Two-sided bounds on the four lowest S levels of charges −1, −2/3, +4 with masses 1, 1, ∞

Particles 1, 2 and 3 have charges −1, −2/3, +4 and masses 1, 1, ∞, and move in continuous space. With ħ = 1,
H = p₁²/2 + p₂²/2 − 4/r₁ − 8/(3r₂) + 2/(3r₁₂),
where r₁ and r₂ are measured from particle 3.
The S sector has L = 0 and even parity. Its continuum starts at E∞ = −8, the 1s energy of the pair (1, 3). Enclose its lowest levels E₁ ≤ E₂ ≤ E₃ ≤ E₄, relative to the binding energies Bₖ = E∞ − Eₖ.

Bounds and the final ranges are rounded outwards (lower ends down, upper ends up). Gaps, shortfalls and percentages in the text come from the printed numbers, unless stated otherwise.

Dropping the repulsion. Removing the positive term 2/(3r₁₂) lowers every level and leaves the hydrogenic energies −8/n₁² − 32/(9n₂²), of which those with both particles above 1s lie in the continuum. So E₁ ≥ −11.5556 (1s1s), E₂ ≥ −8.8889 (1s2s), E₃ ≥ −8.3951 (1s3s), E₄ ≥ −8.2223 (1s4s) and E₅ ≥ −8.1423 (1s5s). Particle 1's orbital is named first. The radial functions begin 1s ∝ exp(−4r₁), 1s ∝ exp(−(8/3)r₂), 2s ∝ (1 − (4/3)r₂) exp(−(4/3)r₂), 3s ∝ (1 − (16/9)r₂ + 0.527r₂²) exp(−(8/9)r₂) and 4s ∝ (1 − 2r₂ + (8/9)r₂² − (8/81)r₂³) exp(−(2/3)r₂).

Bazley's projection. Part of the repulsion can be put back: summed over the lowest j of these states, Cauchy–Schwarz gives 1/r₁₂ ≥ Σ |m⟩(D⁻¹)ₘₙ⟨n| with Dₘₙ = ⟨m|r₁₂|n⟩. For 1s1s, 1s2s, 1s3s and 1s4s,
D ≈ [0.695, −0.186, −0.0796, −0.0478; −0.186, 2.29, −0.684, −0.289; −0.0796, −0.684, 5.08, −1.42; −0.0478, −0.289, −1.42, 9.01],
(2/3)D⁻¹ ≈ [0.988, 0.0913, 0.0314, 0.0131; 0.0913, 0.315, 0.0490, 0.0183; 0.0314, 0.0490, 0.145, 0.0246; 0.0131, 0.0183, 0.0246, 0.0785],
whose diagonal keeps 75%, 80%, 79% and 75% of their mean repulsions 1.32, 0.393, 0.183 and 0.105. Adding such a matrix, unrounded, to the j energies and diagonalizing gives the bounds below, for some of the j tried. States left out keep their energies, and are named in brackets where they set a bound.
j | up to | E₁ ≥ | E₂ ≥ | E₃ ≥ | E₄ ≥ | E₅ ≥
1 | 1s1s | −10.5957 | −8.8889 (1s2s) | −8.3951 (1s3s) | −8.2223 (1s4s) | −8.1423 (1s5s)
2 | 1s2s | −10.5775 | −8.5878 | −8.3951 (1s3s) | −8.2223 (1s4s) | −8.1423 (1s5s)
4 | 1s4s | −10.5712 | −8.5772 | −8.2488 | −8.1423 (1s5s) | −8.1361
5 | 1s5s | −10.5703 | −8.5761 | −8.2478 | −8.1369 | −8.0988 (1s6s)
6 | 1s6s | −10.5698 | −8.5755 | −8.2473 | −8.1366 | −8.0862
16 | 1s16s | −10.5687 | −8.5744 | −8.2464 | −8.1359 | −8.0859

Temple and Lehmann. Take the bound on E₅ as ρ = −8.0859. No level lies between E₄ and ρ, so (H − E₄)(H + 8.0859) ≥ 0. Any ψ with ⟨H⟩ < −8.0859 and variance σ² then gives E₄ ≥ ⟨H⟩ − σ²/(−8.0859 − ⟨H⟩). Temple's bound uses the fourth Rayleigh–Ritz function, and Lehmann's the function that maximizes the right-hand side, among
ψ = P(Ω) exp(−4r₁ − 0.5r₂) + P(Ω − 1) exp(−4.6r₁ − 4.6r₂),
where each P(n) is any polynomial of degree n in r₁, r₂, r₁₂ (absent for n < 0). For φ = exp(−4r₁ − 0.5r₂), with θᵢ the angle at particle i,
Hφ/φ ≈ −8.125 − 13/(6r₂) + 2/(3r₁₂),
[H, r₁₂]φ/φ ≈ −2/r₁₂ + 4 cos θ₁ + 0.5 cos θ₂,
so a factor 1 + (1/3)r₁₂ cancels φ's pole at r₁₂ = 0. The table gives the Ritz upper bound, that function's variance, the two lower bounds, and the gap from Lehmann to Ritz.
Ω | terms | Ritz | σ² | Temple | Lehmann | gap/B₄ | seconds
1 | 5 | −0.34 | 28.8 | – | – | – | 0.01
2 | 14 | −7.60 | 18.9 | – | – | – | 0.01
3 | 30 | −8.1288 | 0.00255 | −8.189 | −8.1348 | 0.047 | 0.03
4 | 55 | −8.12903 | 2.67e-4 | −8.1353 | −8.1301 | 0.0083 | 0.07
5 | 91 | −8.1290425 | 3.442e-5 | −8.12985 | −8.12924 | 0.0015 | 0.2
6 | 140 | −8.1290429 | 6.47e-6 | −8.12920 | −8.129080 | 2.9e-4 | 0.8
7 | 204 | −8.1290430 | 1.23e-6 | −8.129072 | −8.129055 | 9.3e-5 | 2
8 | 285 | −8.1290430 | 5.22e-7 | −8.129056 | −8.1290482 | 4.0e-5 | 4
Up to Ω = 2 the Ritz value exceeds −8.0859, so no lower bound is given. Interval arithmetic certifies −8.1290482 ≤ E₄ ≤ −8.1290430, and the upper bound gives the scale B₄ ≈ 0.1290.

A certificate of 11 terms:
ψ = (1 − 1.7r₂ − 0.00324r₁₂ + 0.615r₂² − 0.0544r₂³) exp(−4r₁ − 0.5r₂) + (0.263 + 0.347r₁₂ + 0.412r₁² + 1.05r₂r₁₂ + 0.693r₁r₁₂ − 0.49r₁₂²) exp(−4.6r₁ − 4.6r₂)
has ⟨H⟩ ≈ −8.12906 and σ² ≈ 4.15e-4. Subtracting 4.15e-4/0.04316 gives E₄ ≥ −8.1387, which is 0.075 B₄ short of the upper bound. Refitting without each term in turn, with unrounded coefficients, multiplies the shortfall by 8.6, 9.1, 1.1, 10, 12, 3.4, 2.7, 1.3, 2.4, 2.2, 2.1. With so few terms the bound is still weaker than Bazley's −8.1359.

What mattered for E₄. With the space at Ω = 5 restricted in one way at a time, the unrounded bounds lie this far from the unrounded Ritz value at Ω = 8, in units of B₄:
restriction | terms | Ritz above | Lehmann below
full space | 91 | 3.6e-6 | 0.0015
without exp(−4.6r₁ − 4.6r₂) | 56 | 0.0026 | 0.073
no r₁₂ in P | 36 | 7.4e-4 | 0.070
even powers of r₁₂ in P | 56 | 1.5e-4 | 0.066
P linear in r₁₂ | 61 | 1.8e-5 | 0.027
P quadratic in r₁₂ | 77 | 4.1e-6 | 0.0035
exact cusps for each exponential | 59 | 7.7e-4 | 0.062

Level 3. The lower bound on E₄, rounded down, now serves as ρ = −8.13, with
ψ = P(Ω) exp(−4r₁ − 0.87r₂) + P(Ω − 1) exp(−4.6r₁ − 4.6r₂). Its first term has Hφ/φ ≈ −8.37845 − 1.80/r₂ + 2/(3r₁₂).
Ω | terms | Ritz | σ² | Temple | Lehmann | gap/B₃ | seconds
1 | 5 | −4.30 | 150 | – | – | – | 0.01
2 | 14 | −8.2089 | 0.228 | −11.1 | −8.48 | 1.2 | 0.02
3 | 30 | −8.2305 | 0.0175 | −8.41 | −8.241 | 0.045 | 0.05
4 | 55 | −8.23187 | 0.00127 | −8.245 | −8.23253 | 0.0028 | 0.1
5 | 91 | −8.231928 | 5.30e-5 | −8.23245 | −8.232016 | 3.8e-4 | 0.3
6 | 140 | −8.2319298 | 6.09e-6 | −8.231990 | −8.231953 | 1.0e-4 | 1
7 | 204 | −8.2319299 | 1.76e-6 | −8.231948 | −8.2319389 | 3.9e-5 | 2
8 | 285 | −8.2319299 | 9.13e-7 | −8.2319389 | −8.2319343 | 1.9e-5 | 5
Up to Ω = 1 the Ritz value exceeds −8.13, so no lower bound is given. So −8.2319343 ≤ E₃ ≤ −8.2319299, and the upper bound gives the scale B₃ ≈ 0.2319.

A certificate of 10 terms:
ψ = (1 − 1.3r₂ − 0.012r₁₂ + 0.095r₂³) exp(−4r₁ − 0.87r₂) + (0.29 + 0.35r₁₂ + 0.43r₁² + 1.2r₂r₁₂ + 0.75r₁r₁₂ − 0.51r₁₂²) exp(−4.6r₁ − 4.6r₂)
has ⟨H⟩ ≈ −8.2279 and σ² ≈ 0.00226. Subtracting 0.00226/0.0979 gives E₃ ≥ −8.251, which is 0.082 B₃ short of the upper bound. Refitted without each term in turn, the shortfall grows by factors of 12, 13, 1.2, 17, 4.4, 2.9, 1.4, 2.7, 2.4, 2.2. With so few terms the bound is still weaker than Bazley's −8.2464.

Where the slack in E₃ is. By quadrature, each range of the larger distance holds these shares of the Ritz function's probability and variance:
max(r₁, r₂) | probability at Ω = 5 | σ² at Ω = 2 | σ² at Ω = 5
below 0.1 | < 0.1% | 7.4% | 27.0%
0.1 to 0.9 | 1.2% | 86.4% | 60.6%
0.9 to 6 | 38.1% | 5.4% | 8.5%
6 to 20 | 60.7% | 0.8% | 3.9%
above 20 | < 0.1% | < 0.1% | < 0.1%

Level 2. The lower bound on E₃, rounded down, now serves as ρ = −8.232, with
ψ = P(Ω) exp(−4r₁ − 1.7r₂) + P(Ω − 1) exp(−4.6r₁ − 4.6r₂). Its first term has Hφ/φ ≈ −9.445 − 0.967/r₂ + 2/(3r₁₂).
Ω | terms | Ritz | σ² | Temple | Lehmann | gap/B₂ | seconds
1 | 5 | −8.315 | 3.07 | −46 | −10.5 | 4.1 | 0.01
2 | 14 | −8.513 | 0.357 | −9.8 | −8.63 | 0.22 | 0.02
3 | 30 | −8.5321 | 0.0470 | −8.69 | −8.5373 | 0.0097 | 0.05
4 | 55 | −8.53369 | 0.00433 | −8.549 | −8.53415 | 8.6e-4 | 0.2
5 | 91 | −8.533795 | 3.21e-4 | −8.5349 | −8.533855 | 1.1e-4 | 0.5
6 | 140 | −8.533801 | 2.67e-5 | −8.533890 | −8.533819 | 3.4e-5 | 1
7 | 204 | −8.5338016 | 5.13e-6 | −8.533819 | −8.5338088 | 1.3e-5 | 2
8 | 285 | −8.53380166 | 2.16e-6 | −8.5338089 | −8.5338052 | 6.6e-6 | 5
At Ω = 2, by the unrounded values, Lehmann gives up about 0.014 in ⟨H⟩ to cut σ² from 0.357 to 0.0346. So −8.5338052 ≤ E₂ ≤ −8.53380166, and the upper bound gives the scale B₂ ≈ 0.5338.

A certificate of 9 terms:
ψ = (1 − 1.1r₂ + 0.37r₂² + 0.046r₁r₁₂ − 0.51r₂³ − 0.023r₁r₂r₁₂) exp(−4r₁ − 1.7r₂) + (−0.1 + 0.27r₁₂ + 0.44r₂r₁₂) exp(−4.6r₁ − 4.6r₂)
has ⟨H⟩ ≈ −8.5263 and σ² ≈ 0.0133. Subtracting 0.0133/0.2943 gives E₂ ≥ −8.572, which is 0.072 B₂ short of the upper bound. Refitted without each term in turn, the shortfall grows by factors of 11, 3.5, 1.2, 1.2, 7.0, 1.1, 1.1, 2.8, 1.5.

Lehmann's bound on E₂ at Ω = 5, with other proved values of ρ, each rounded down, and its shortfall from the upper bound −8.53380166:
level that ρ bounds, and how | ρ | E₂ ≥ | shortfall/B₂
E₃, no repulsion | −8.396 | −8.533960 | 3.0e-4
E₃, Bazley, j = 16 | −8.247 | −8.533862 | 1.1e-4
E₃, as above | −8.232 | −8.533855 | 1.0e-4

Level 1. The lower bound on E₂, rounded down, now serves as ρ = −8.54, with
ψ = P(Ω) exp(−4r₁ − 3.8r₂) + P(Ω − 1) exp(−6.1r₁ − 2.7r₂) + P(Ω − 1) exp(−6.8r₁ − 6.8r₂). Its first term has Hφ/φ ≈ −15.22 + 1.13/r₂ + 2/(3r₁₂).
Ω | terms | Ritz | σ² | Temple | Lehmann | gap/B₁ | seconds
0 | 1 | −9.28 | 23.4 | −41 | −41 | 14 | 0.01
1 | 6 | −10.22 | 3.32 | −12.2 | −10.62 | 0.17 | 0.02
2 | 18 | −10.309 | 0.447 | −10.57 | −10.333 | 0.010 | 0.04
3 | 40 | −10.3152 | 0.0330 | −10.334 | −10.3166 | 6.0e-4 | 0.1
4 | 75 | −10.315496 | 0.00161 | −10.31641 | −10.315587 | 3.9e-5 | 0.4
5 | 126 | −10.3155057 | 6.06e-5 | −10.315540 | −10.3155150 | 4.0e-6 | 1
6 | 196 | −10.31550606 | 6.83e-6 | −10.3155100 | −10.3155081 | 8.8e-7 | 2
7 | 288 | −10.31550607 | 2.38e-6 | −10.3155075 | −10.31550676 | 3.0e-7 | 4
At Ω = 1, by the unrounded values, Lehmann gives up about 0.057 in ⟨H⟩ to cut σ² from 3.32 to 0.740. So −10.31550676 ≤ E₁ ≤ −10.31550607, and the upper bound gives the scale B₁ ≈ 2.316.

A certificate of 8 terms:
ψ = (r₂ + 1.2r₁ + 0.33r₁₂ + 1.5r₂³ + 0.89r₁r₂r₁₂) exp(−4r₁ − 3.8r₂) + (0.94 + 1.3r₁) exp(−6.1r₁ − 2.7r₂) + (0.27) exp(−6.8r₁ − 6.8r₂)
has ⟨H⟩ ≈ −10.3068 and σ² ≈ 0.114. Subtracting 0.114/1.7668 gives E₁ ≥ −10.372, which is 0.024 B₁ short of the upper bound. Refitted without each term in turn, the shortfall grows by factors of 3.7, 13, 4.5, 2.6, 2.3, 15, 7.5, 1.9.

Uncertified moments of three trial functions for E₁, where a cusp is the mean logarithmic slope of ψ at contact:
function | Ritz, Ω = 1 | Lehmann, Ω = 1 | Ritz, Ω = 7
⟨r₁⟩ | 0.3987 | 0.3973 | 0.3880
⟨r₂⟩ | 0.5565 | 0.5122 | 0.6586
⟨r₁₂⟩ | 0.7145 | 0.6779 | 0.7953
⟨1/r₁₂⟩ | 1.873 | 1.980 | 1.733
cusp in r₁ (Kato's value: −4) | −4.406 | −4.042 | −4.000
cusp in r₂ (Kato's value: −8/3) | −2.306 | −2.578 | −2.667
cusp in r₁₂ (Kato's value: 1/3) | 0.276 | 0.269 | 0.333

Bazley's slack. At j = 16, with an eigenvector of about 0.999 1s1s − 0.047 1s2s − 0.014 1s3s − 0.0068 1s4s + …, the bound E₁ ≥ −10.5687 falls short of the best upper bound by 0.11 B₁. By the unrounded bounds, adding the single state 2s2s recovers 0.053% of the shortfall, 2p2p 0.83%, 2s3s 0.0061%, 2p3p 0.10%, 3s2s 0.0069% and 3p2p 0.10%. These gains needn't add, and these states together recover 1.5%.

What follows. Far out, particle 2 feels −2/r, so B = 2/ν² defines an effective quantum number ν. The last 3 columns show how far each lower bound falls short of the best upper one, divided by that level's scale.
k | Bₖ | ν | no repulsion | Bazley | Lehmann
1 | 2.31550607 to 2.31550676 | 0.929 to 0.930 | 0.54 | 0.11 | 3.0e-7
2 | 0.53380166 to 0.53380520 | 1.935 to 1.936 | 0.67 | 0.076 | 6.6e-6
3 | 0.2319299 to 0.2319343 | 2.936 to 2.937 | 0.70 | 0.062 | 1.9e-5
4 | 0.1290430 to 0.1290482 | 3.936 to 3.937 | 0.72 | 0.053 | 4.0e-5